Casimir inequalities for the spin-(1, 1, 2, 2) Heisenberg ladder with alternating rungs

Each cell n ∈ ℤ has spins aₙ, bₙ, cₙ and dₙ of lengths 1, 1, 2 and 2 (ħ = 1), and

H = Σₙ [4 (aₙ·cₙ + bₙ·dₙ + cₙ·aₙ₊₁ + dₙ·bₙ₊₁) + 2 aₙ·bₙ + cₙ·dₙ].

Bound the ground-state energy per cell, e, in exact rationals by adding angular momenta.

Bounds and percentage ranges are rounded outwards (lower ends down, upper ends up), but a fraction's decimal after ≈ is rounded to the nearest. The gap and percentages come from the printed bounds.

Averaged over n, let x = ⟨aₙ·cₙ + bₙ·dₙ + cₙ·aₙ₊₁ + dₙ·bₙ₊₁⟩/4, y = ⟨aₙ·bₙ⟩ and z = ⟨cₙ·dₙ⟩, so that e = 16x + 2y + z. A block here is two groups of spins, with one coupling inside each and one between them. The pairs in a group of total length A add up to [A(A + 1) − Σs(s + 1)]/2, and groups of lengths A ≥ B have a scalar product in [−B(A + 1), AB]. A block's lowest level, averaged over its images under the lattice's symmetries, is a linear inequality on the means, and a linear program combines these.

Single bonds give x ≥ −3, y ≥ −2 and z ≥ −6, so e ≥ −48 − 4 − 6 = −58.

Blocks of three spins:
- a₂·(c₁ + c₂) ≥ −1×(4 + 1), so x ≥ −5/2 (the last optimum had −3).
- a₁·(b₁ + c₁) ≥ −1×(3 + 1), so x + y ≥ −4 (was −5).
- d₁·(b₁ + c₁) ≥ −2×(3 + 1), so x + z ≥ −8 (was −9).
Then e = 13x + 2(x + y) + (x + z) ≥ −65/2 − 8 − 8 = −97/2 = −48.5. An optimal point is x = −5/2, y = −3/2, z = −11/2.

Blocks of four spins:
- a₂·(c₁ + b₂ + c₂) ≥ −1×(5 + 1), so 2x + y ≥ −6 (was −13/2).
- c₁·(a₁ + d₁ + a₂) ≥ −2×(4 + 1), so 2x + z ≥ −10 (was −21/2).
Then e = 10x + 2(2x + y) + (2x + z) ≥ −25 − 12 − 10 = −47. An optimal point is x = −5/2, y = −1, z = −5. Such blocks of five or six gain nothing in x, y and z alone.

All two-group blocks of up to six among seven consecutive spins (ordered a₁, b₁, c₁, d₁, a₂, …), with 10 unknowns, stay at −47.

From above, take products of blocks in which two groups at full length are coupled to their least total spin. The projection theorem gives the moments, and a bond between blocks has their product. Periods of 1 and 2 cells were searched.
- Single spins, repeated every cell: point a₁, d₁ up and b₁, c₁ down. Then x = −2, y = −1 and z = −4, so e ≤ −38.
- Pairs: nothing lower was found.
- Up to five spins, repeated every two cells: couple c₁ + c₂ (spin 4) with a₂ to total spin 3, pointing down, so that, for example, ⟨c₁·a₂⟩ = −5/2, ⟨cᶻ₁⟩ = −15/8 and ⟨aᶻ₂⟩ = 3/4; likewise d₁ + d₂ with b₂, pointing up; point a₁ up and b₁ down. Then x = (−4×15/8 − 4×5/2)/8 = −35/16, y = (−1 − 9/16)/2 = −25/32 and z = −225/64, so e ≤ −2565/64 ≈ −40.0781.

Numerically, locally translation-invariant density matrices on 6 spins certify e ≥ −46.490 (2 s for the best cluster tried), and a matrix-product state of bond dimension 32 certifies e ≤ −44.651 (1 s). The gap between the rational bounds −47 and −2565/64 is 6.922, about 16% of |e| ≈ 44.651. By the numerical bounds, the rational lower bound's own error is 7 to 34% of that gap.

The matrix-product state has x = −2.4059, y = −0.9227 and z = −4.3122 (uncertified). Its excess over −47, which includes its own error, is the sum of each inequality's slack times its multiplier:

inequality | slack | multiplier | product
x ≥ −5/2 | 0.0941 | 10 | 0.9410
2x + y ≥ −6 | 0.2655 | 2 | 0.5310
2x + z ≥ −10 | 0.8760 | 1 | 0.8760

These products, from the rounded means, add up to 2.3480.

With coupling J on the z bonds, e = 16x + 2y + Jz. The inequalities above give:

J | optimal x, y, z | e ≥
0 to 6 | −5/2, −1, −5 | −42 − 5J
6 to 16 | −2, −2, −6 | −36 − 6J